Free energy of the spin-½ XY ferromagnet on the hyperhoneycomb lattice at T = 3

The infinite hyperhoneycomb lattice has sites A, B, C and D in each cell (x,y,z). The bonds are A–B, A–B(0,−1,0), A–D(0,0,−1), B–C, C–D, C–D(−1,0,0) and their translates, where a bare letter means cell 0. Each site has Pauli matrices X, Y, Z, and H is the sum of −XᵢXⱼ − YᵢYⱼ over bonds. Bound f = −T ln tr e^(−H/T) per site.

Bounds are rounded outwards (lower ones down, upper ones up). Gaps and their scale Δ come from the printed numbers, and Δ is rounded up.

Cover the lattice with copies of a tile of N sites. The product of their Gibbs states gives Nf ≤ −T ln tr e^(−H_tile/T) + ⟨cut bonds⟩ (Gibbs–Bogoliubov). For a lower bound, put bonds related by H's symmetries in one class, and divide each coupling in the tile by the share of its class that the tiles keep. H is then the mean of that tiling's symmetric images, and as f is concave in H, Nf is at least the scaled tile's free energy.

The tile 1 = A, 2 = B, 3 = C, 4 = D has these levels, with Sᶻ = ΣZᵢ/2.
Sᶻ = 0: on ↑↑↓↓, ↑↓↑↓, ↑↓↓↑, ↓↑↑↓, ↓↑↓↑, ↓↓↑↑, [0, −2, 0, 0, 0, 0; −2, 0, −2, −2, 0, 0; 0, −2, 0, 0, −2, 0; 0, −2, 0, 0, −2, 0; 0, 0, −2, −2, 0, −2; 0, 0, 0, 0, −2, 0] gives −2√5, −2, 0 (×2), 2, 2√5
Sᶻ = ±1: on ↑↑↑↓, ↑↑↓↑, ↑↓↑↑, ↓↑↑↑, [0, −2, 0, 0; −2, 0, −2, 0; 0, −2, 0, −2; 0, 0, −2, 0] gives −1 − √5, 1 − √5, −1 + √5, 1 + √5
Sᶻ = ±2: 0
The trace is e^(1.49) + 2e^(1.08) + e^(2/3) + 2e^(0.41) + 4 + … ≈ 22.03, and the cut bonds average zero, so f ≤ −2.3193. Scaling 1–2, 2–3, 3–4 by 2 makes the trace e^(2.98) + 2e^(2.16) + e^(4/3) + 2e^(0.82) + 4 + … ≈ 50.79, so f ≥ −2.9458.

These are the bounds from the most compact tiles found, with times that leave out that search.
N | bonds kept | f ≥ | f ≤ | time
4 | 3 of 6 | −2.9458 | −2.3193 | 0.02 s
8 | 7 of 12 | −2.8317 | −2.3564 | 0.04 s
12 | 12 of 18 | −2.7461 | −2.3942 | 2 s

Now order the sites by z, then y, then x, then letter. Give each a shield, a few earlier sites, and let h be its bonds to earlier sites. By strong subadditivity, f is at least the mean over sites of ⟨h⟩ − T[S(site and shield) − S(shield)]. Each term alone is at least −T ln λmax(R), where R is e^(−h/T) traced over the site.
A has the earlier neighbours B(0,−1,0), D(0,0,−1), and R has eigenvalues 2.000, 2.478 (×2), 2.957. Its shield then grows by D(−1,0,0), D(0,1,−1), D(0,2,−1).
B has the earlier neighbour A, and R = 2.231. Its shield then grows by D(−1,0,0), D(0,1,−1), D(0,2,−1), D(1,1,−1).
C has the earlier neighbours B, D(−1,0,0), and R has eigenvalues 2.000, 2.478 (×2), 2.957. Its shield then grows by D(0,−1,0), D(1,1,−1), B(1,−1,0).
D has the earlier neighbour C, and R = 2.231. Its shield then grows by D(0,−1,0), D(1,1,−1), B(1,−1,0), D(1,0,−1).
So −(3/4) ln(2.957 × 2.231 × 2.957 × 2.231) gives f ≥ −2.83. The Markov entropy decomposition instead minimizes that mean over density matrices that agree wherever their images under H's symmetries overlap, with shields grown to k sites. Its gap to the best tiling's f ≤ −2.3942 is given relative to Δ = 0.486, the most that the best lower bound lets f lie below −T ln 2.
k | unknown averages | f ≥ | gap/Δ | time
1 | 6 | −2.6796 | 59% | 0.2 s
2 | 12 | −2.6079 | 44% | 0.2 s
3 | 68 | −2.5739 | 37% | 0.4 s
4 | 252 | −2.5648 | 35% | 1 s
5 | 1021 | −2.5645 | 35% | 5 s

These are some uncertified averages in the density matrices that attain those bounds, with a dash where none of them holds the sites.
average | k = 1 | k = 2 | k = 5
⟨XX⟩ on A, B | 0.378 | 0.349 | 0.316
⟨XX⟩ on A, D(0,0,−1) | 0.385 | 0.362 | 0.310
⟨XX⟩ on B(0,−1,0), D(0,0,−1) | 0.573 | 0.298 | 0.096
⟨XX⟩ on A, D(−1,0,0) | – | 0.564 | 0.032
⟨XX⟩ on D, D(0,−1,0) | – | 0 | 0.015
⟨XX⟩ on C, D(0,−1,0) | – | 0 | 0.016

For comparison, the high-temperature series −T ln 2 − (3/2)T⁻¹ + (5/4)T⁻³ is no bound. It is set beside the bounds on f here.
T | k = 4 ≥ | tiles ≤ | series
12 | −8.443 | −8.400 | −8.442
6 | −4.408 | −4.323 | −4.403
3 | −2.565 | −2.394 | −2.533
3/2 | −1.938 | −1.591 | −1.669
3/4 | −1.900 | −1.338 | 0.443